The magnetization curve of the spin-(1, ½, ½) Heisenberg double sawtooth chain

Each cell n ∈ ℤ has spins aₙ, bₙ and cₙ of lengths 1, ½ and ½ (ħ = 1), and

H = H₀ − h Sᶻ_total, with H₀ = Σₙ [aₙ·bₙ + aₙ·cₙ + bₙ·aₙ₊₁ + cₙ·aₙ₊₁ + 0.5 aₙ·aₙ₊₁].

Bound M, the ground state's Sᶻ per cell, for h ≥ 0.

Bounds on energies, M and h are rounded outwards (lower ones down, upper ones up). Widths come from the printed bounds.

Let e(h) be the ground-state energy per cell. At h = 3.2, the translates of

K = 0.7 a₁·b₁ + 0.3 a₂·b₂ + a₁·c₁ + b₁·a₂ + c₁·a₂ + 0.5 a₁·a₂ − 1.4 aᶻ₁ − 1.8 aᶻ₂ − 2.8 bᶻ₁ − 0.4 bᶻ₂ − 3.2 cᶻ₁

add up to H. The lowest sectors of K begin at −4.134 for total Sᶻ = ½ (18 states), −4.369 for 3/2 (12), −4.422 for 5/2 (5) and −3.9 for 7/2 (1). So e(3.2) ≥ −4.422.

Below, L ≤ e comes in the same way from clusters of up to eight spins, with the best added operator that cancels between translates. These are separate certificates, which are not printed, and L(3.2) = −4.347 improves on the bound from K. A matrix-product state with ⟨H₀⟩ ≤ ε and magnetization m (both rounded safely) gives e ≤ U = ε − hm, rounded up. Reversing all spins shows that M ≥ 0 for h > 0. A ground state at h is a trial state at h′, so (h′ − h)M ≤ U(h) − L(h′), and the best h′ on each side gives the last column. A cluster certificate proves M = 2 for h > 4.001.

h | ε | m | U | L | proved M
0 | −2.469 | 0 | −2.469 | −2.474 | within ±0.018
0.4 | −2.469 | 0 | −2.469 | −2.476 | 0 to 0.13
0.8 | −2.3279 | 0.2002 | −2.488 | −2.518 | 0.03 to 0.40
1.2 | −2.1303 | 0.4007 | −2.6111 | −2.648 | 0.23 to 0.59
1.6 | −1.9112 | 0.5575 | −2.8032 | −2.844 | 0.38 to 0.76
2 | −1.5781 | 0.7419 | −3.0619 | −3.105 | 0.54 to 0.93
2.4 | −1.0048 | 1 | −3.4048 | −3.431 | 0.74 to 1.06
2.8 | −1.0048 | 1 | −3.8048 | −3.827 | 0.93 to 1.36
3.2 | 0.0893 | 1.3764 | −4.3151 | −4.347 | 1.22 to 1.49
3.6 | 0.5001 | 1.5 | −4.8999 | −4.914 | 1.38 to 1.51
4 | 0.50001 | 1.5 | −5.49999 | −5.50001 | 1.46 to 2
4.4 | 2.5 | 2 | −6.3 | −6.3 | 2

The trial energy −2.469 exceeds L(0.4) by at most 0.007, so M ≤ 0.007/(0.4 − h) below 0.4. For 0 < h ≤ 0.3, this keeps M within 0 to 0.070. The trial state at h = 0 has, averaged over n, ⟨aₙ·bₙ⟩ = −0.686, ⟨aₙ·cₙ⟩ = −0.686, ⟨bₙ·aₙ₊₁⟩ = −0.686, ⟨cₙ·aₙ₊₁⟩ = −0.686 and ⟨aₙ·aₙ₊₁⟩ = 0.549.

The trial states stay at m ≈ 1 (1/2 of saturation) from h = 2.4 to 2.8, but with U − L up to 0.0262 there, M is held only loosely. The trial state at h = 2.4 has, averaged over n, ⟨aᶻₙ⟩ = 0.278, ⟨bᶻₙ⟩ = 0.361, ⟨cᶻₙ⟩ = 0.361, ⟨aₙ·bₙ⟩ = −0.206, ⟨aₙ·cₙ⟩ = −0.206, ⟨bₙ·aₙ₊₁⟩ = −0.206, ⟨cₙ·aₙ₊₁⟩ = −0.206 and ⟨aₙ·aₙ₊₁⟩ = −0.363.

The trial energy 0.50001 − 1.5h exceeds L(3.2) by at most 0.0471 and L(4) by at most 0.00002, so 1.5 − 0.0471/(h − 3.2) ≤ M ≤ 1.5 + 0.00002/(4 − h) in between. For 3.7 ≤ h ≤ 3.9, this keeps M within 1.405 to 1.501, where 3/2 is 3/4 of saturation. The trial state at h = 4 has, averaged over n, ⟨aᶻₙ⟩ = 0.667, ⟨bᶻₙ⟩ = 0.417, ⟨cᶻₙ⟩ = 0.417, ⟨aₙ·bₙ⟩ = 0.083, ⟨aₙ·cₙ⟩ = 0.083, ⟨bₙ·aₙ₊₁⟩ = 0.083, ⟨cₙ·aₙ₊₁⟩ = 0.083 and ⟨aₙ·aₙ₊₁⟩ = 0.333.

At h = 2.8, the rows 2.4 and 3.2 give (−3.431 + 3.8048)/0.4 ≤ M ≤ (−3.8048 + 4.347)/0.4. That interval depends on the cluster (a run of sites in the order a₁, b₁, c₁, a₂, …) as follows. The row a₁…b₂ beats the −4.422 of K on the same cluster, because K has only simple weights and no other added operator.

best of up to three clusters of each length, by the sum of both L | L(2.4) | L(3.2) | M(2.8) | width, as a part of saturation | time
a₁…a₂ | −3.529 | −4.446 | 0.68 to 1.61 | 47% | 0.07 s
a₁…b₂ | −3.495 | −4.383 | 0.77 to 1.45 | 34% | 0.2 s
a₁…c₂ | −3.463 | −4.364 | 0.85 to 1.40 | 28% | 0.2 s
a₁…a₃ | −3.445 | −4.353 | 0.89 to 1.38 | 25% | 0.6 s
first table (up to 8 spins) | −3.431 | −4.347 | 0.93 to 1.36 | 22% | 3 s

The rounded table can't prove an exactly flat plateau, but it limits how wide one can be. A state of magnetization M has ⟨H₀⟩ ≥ L + hM for every row of the first table. To be a ground state it must lie at or below every trial energy, which is possible only between the fields listed here for chosen values of M, and in any case not beyond the saturation bound 4.001.

M | ⟨H₀⟩ ≥ | lowest h | highest h
0 | −2.474 | 0 | (−2.3279 + 2.474)/0.2002 ≤ 0.73
1 | −1.027 | (−1.027 + 1.5781)/(1 − 0.7419) ≥ 2.13 | (0.0893 + 1.027)/(1.3764 − 1) ≤ 2.97
3/2 | 0.49999 | (0.49999 − 0.0893)/(1.5 − 1.3764) ≥ 3.32 | (2.5 − 0.49999)/(2 − 1.5) ≤ 4.01